Ising network of six spins with a mode that stretches one bond and shortens another

With Pauli matrices X, Y, Z, and no cut-off on the quanta, whose energy is the unit,
H = h + a†a + gV(a + a†), g = 0.5,
h = 0.25(X₁ + X₂ + X₃ + X₄ + X₅ + X₆) + 0.25(Z₁Z₂ + Z₁Z₄ + Z₂Z₃ + Z₂Z₄ + Z₂Z₅ + Z₃Z₄ + Z₃Z₅ + Z₃Z₆ + Z₄Z₅ + Z₅Z₆),
V = Z₂Z₃ − Z₂Z₄.
Enclose the lowest energy E.

Bounds are rounded outwards (lower ones down, upper ones up). Gaps come from the printed numbers.

h has the lowest level −1.948. With |A|² = A†A, dropping |a + gV|² leaves h − 0.25V² ≥ −2.843, where
V² = 2 − 2Z₃Z₄.
The bound ignores the commutators
C = [h, V] = −0.5i(Y₂Z₃ + Z₂Y₃ − Y₂Z₄ − Z₂Y₄),
D = [V, C] = −2X₂ − X₃ − X₄ + 2X₂Z₃Z₄,
C†C = 1 + 0.5(X₂X₃ + X₂X₄ − Y₃Y₄ − Z₃Z₄).

Eigenstates have ⟨[H, Va]⟩ = ⟨(C − V)a − gV²⟩ = 0. Adding cg times this and its adjoint turns the square into |a + g(1 − c)V − gcC|², and leaves h − g²[(1 + c²)V² − c(1 − c)D + c²C†C]. Its lowest level, a lower bound on E for any c, is at least −2.813 at c = 0.05, −2.797 at 0.1, −2.794 at 0.15, −2.803 at 0.2 and −2.823 at 0.25 (near the best of eleven values tried, 20 ms in all). For c = 0.15 the operator is
h − 0.255625V² + 0.031875D − 0.005625C†C = −0.516875 + 0.25(X₁ + X₅ + X₆) + 0.18625X₂ + 0.218125(X₃ + X₄) + 0.25(Z₁Z₂ + Z₁Z₄ + Z₂Z₃ + Z₂Z₄ + Z₂Z₅ + Z₃Z₅ + Z₃Z₆ + Z₄Z₅ + Z₅Z₆) − 0.0028125(X₂X₃ + X₂X₄ − Y₃Y₄) + 0.7640625Z₃Z₄ + 0.06375X₂Z₃Z₄.

The adiabatic bound works with the coordinate q = (a + a†)/2 instead. The zero-point energy of an oscillator of frequency κ gives a†a ≥ (1 − κ²)q² − (1 − κ)/2, and what is left can be minimized at each q. The lowest level of h + qV is concave in q, so it lies above its chords, and its slope is at most 2 in size. At q = −1.2, −1, …, 1.2 it is at least −3.615, −3.227, −2.846, −2.479, −2.143, −1.907, −1.949, −2.234, −2.589, −2.966, −3.351, −3.74, −4.133. With κ = 0.25 the worst piece is −1.775 − 1.965q + 0.9375q² − 0.375, at q ≈ 1.048, so E ≥ −3.180. A finer and wider grid gives −3.180 at κ = 0.25, and a coherent state at q = 1 gives E ≤ −2.739.

Ritz gives −2.420 with 1 quantum, −2.629 with 2, −2.7415 with 4 and −2.7513492 with 8. From below, E ≥ x if every 64×64 pivot Fₙ = h + n − x − (n + 1)g²VFₙ₊₁⁻¹V is positive, where a completed square shows Fₙ ≥ n/2 for large n. With that and Ritz at 18 quanta, E is in [−2.7513556, −2.7513555] (0.1 s). Relative to the shift from h's level (≈ 0.803) the gaps are 11% (square), 5.3% (commutator) and 53% (adiabatic).

uncertified means | h | V² | D | C†C
lowest level at c = 0 | −1.89 | 3.80 | 2.94 | 1.55
at c = 0.15 | −1.86 | 3.86 | 1.96 | 1.52
Ritz state, with ⟨a†a⟩ ≈ 0.93 | −1.80 | 3.90 | 0.99 | 1.54

As g varies, with the lower bounds on the left:
g | square | commutator (c) | adiabatic (κ) | E | coherent state
0.125 | −1.999 | −1.993 (0.2) | −2.124 (0.8) | [−1.985, −1.984] | −1.968
0.25 | −2.155 | −2.136 (0.2) | −2.383 (0.55) | [−2.109, −2.108] | −2.074
0.375 | −2.434 | −2.398 (0.15) | −2.729 (0.35) | [−2.356, −2.355] | −2.332
0.5 | −2.843 | −2.794 (0.15) | −3.180 (0.25) | [−2.752, −2.751] | −2.739
0.75 | −4.057 | −3.994 (0.1) | −4.435 (0.1) | [−3.966, −3.965] | −3.962
1 | −5.789 | −5.720 (0.05) | −6.186 (0.05) | [−5.702, −5.701] | −5.700